Building a superpotential for a Woods–Saxon well, one function at a time

In the continuum in three dimensions, H = −21∇² + V(r), in MeV and fm, with V(r) = −50/(1 + e^((r − 5.5)/0.5)). Bound the lowest level E with ℓ = 0 and with ℓ = 1 by factorizing H. Errors are relative to the binding energy.

Bounds are rounded outwards (lower ones down, upper ones up). Errors come from the printed numbers, unless stated otherwise.

For ℓ = 0 and any φ(r), let A = d/dr − 1/r + φ. On reduced radial functions H = 21A†A + L, where L = V + 21(φ′ + 2φ/r − φ²), so E ≥ inf L (Barta), as A†A ≥ 0. If the solution of Au = 0 has a finite norm and energy, it gives the upper bound ⟨L⟩. Maximizing inf L is a convex problem. Of 27 candidate terms, each step adds the one that does best and can be rounded and proved in interval arithmetic, with near ties going to the shorter formula. A few of the others, picked by rank, are compared with it, using unrounded and uncertified optima. The tables give each step's bounds, L at a few radii, and the time to round and prove the lower bound. Errors are measured from the middle of the node count's interval.

1. Alone, r/√(100 + r²) leaves an error of 6.1%. Using r/(100 + r²) instead would make it 1.1 times as large, and using r e^(−0.01r²) instead would make it 1.1 times as large. With φ = r/√(100 + r²), L = 63/√(100 + r²) − 50/(1 + e^(2r − 11)) − 21r²/(100 + r²) − 21r²/(100 + r²)^(3/2) ≥ −45.7, tightest at r ≈ 3.4. Here u = r exp(−√(100 + r²)).
2. Adding r e^(−0.04r²) removes 27% of the error. That gain would be 95% as large with r/√(4 + r²), under 1% with 1/√r and under 1% with a constant. With φ = 1.46r/√(100 + r²) − 0.06r e^(−0.04r²), L = −3.78e^(−0.04r²) + 0.1008r²e^(−0.04r²) + 91.98/√(100 + r²) − 50/(1 + e^(2r − 11)) − 0.0756r²e^(−0.08r²) + 3.6792r²e^(−0.04r²)/√(100 + r²) − 44.7636r²/(100 + r²) − 30.66r²/(100 + r²)^(3/2) ≥ −45, tightest at r ≈ 3.3. Here u = r exp(−1.46√(100 + r²) − 0.75e^(−0.04r²)).
3. Adding r/√(25 + r²) removes 75% of the error. That gain would be 77% as large with r e^(−0.1r), under 1% with 1/√r and under 1% with a constant. With φ = −15r/√(100 + r²) − 1.118r e^(−0.04r²) + 13.68r/√(25 + r²), φ′ = −1500/(100 + r²)^(3/2) + 0.04472(2r² − 25)e^(−0.04r²) + 342/(25 + r²)^(3/2) and L ≥ −43.55, tightest at r ≈ 2.2 and 3.9.

A validated node count gives −43.077 < E < −43.076.
step | lower | error | upper | error | L(0.5) | L(1.7) | L(2.8) | L(4) | L(6) | time
1 | −45.7 | 6.1% | −38.4 | 11% | −43.8 | −44.4 | −45.4 | −44.9 | −14.1 | 20 ms
2 | −45 | 4.5% | −40.6 | 5.7% | −44.6 | −44.6 | −44.9 | −44.3 | −15.6 | 60 ms
3 | −43.55 | 1.1% | u ∉ L² | – | −42.70 | −43.43 | −43.46 | −43.53 | −29.73 | 90 ms

Refitting without one term multiplies the final unrounded error by 2.9 (r/√(100 + r²)), 4.7 (r e^(−0.04r²)) and 4.1 (r/√(25 + r²)). At step 3 the dual optimum (uncertified), the lowest-energy distribution that these terms can't rule out, puts probabilities 0.562, 0.421 and 0.017 at r ≈ 2.22, 3.89 and 8.75. Its ⟨r⟩ ≈ 3.03 and ⟨V⟩ ≈ −48.3 compare with the true 2.84 and −48.4.

For ℓ = 1, L = V + 21(φ′ + 4φ/r − φ²).

1. Alone, r/√(100 + r²) leaves an error of 11%. Using r/(100 + r²) instead would make it about the same, and using r e^(−0.01r²) instead would make it about the same. With φ = 1.3r/√(100 + r²), L = 136.5/√(100 + r²) − 50/(1 + e^(2r − 11)) − 35.49r²/(100 + r²) − 27.3r²/(100 + r²)^(3/2) ≥ −40.5, tightest at r ≈ 3.7. Here u = r² exp(−1.3√(100 + r²)).

A validated node count gives −36.37 < E < −36.36.
step | lower | error | upper | error | L(1) | L(2.4) | L(3.4) | L(4.5) | L(6) | time
1 | −40.5 | 11% | −30.9 | 15% | −36.8 | −38.7 | −40.3 | −38.0 | −11.8 | 20 ms

These factorizations alone put the excitation energy between 0.1 and 13.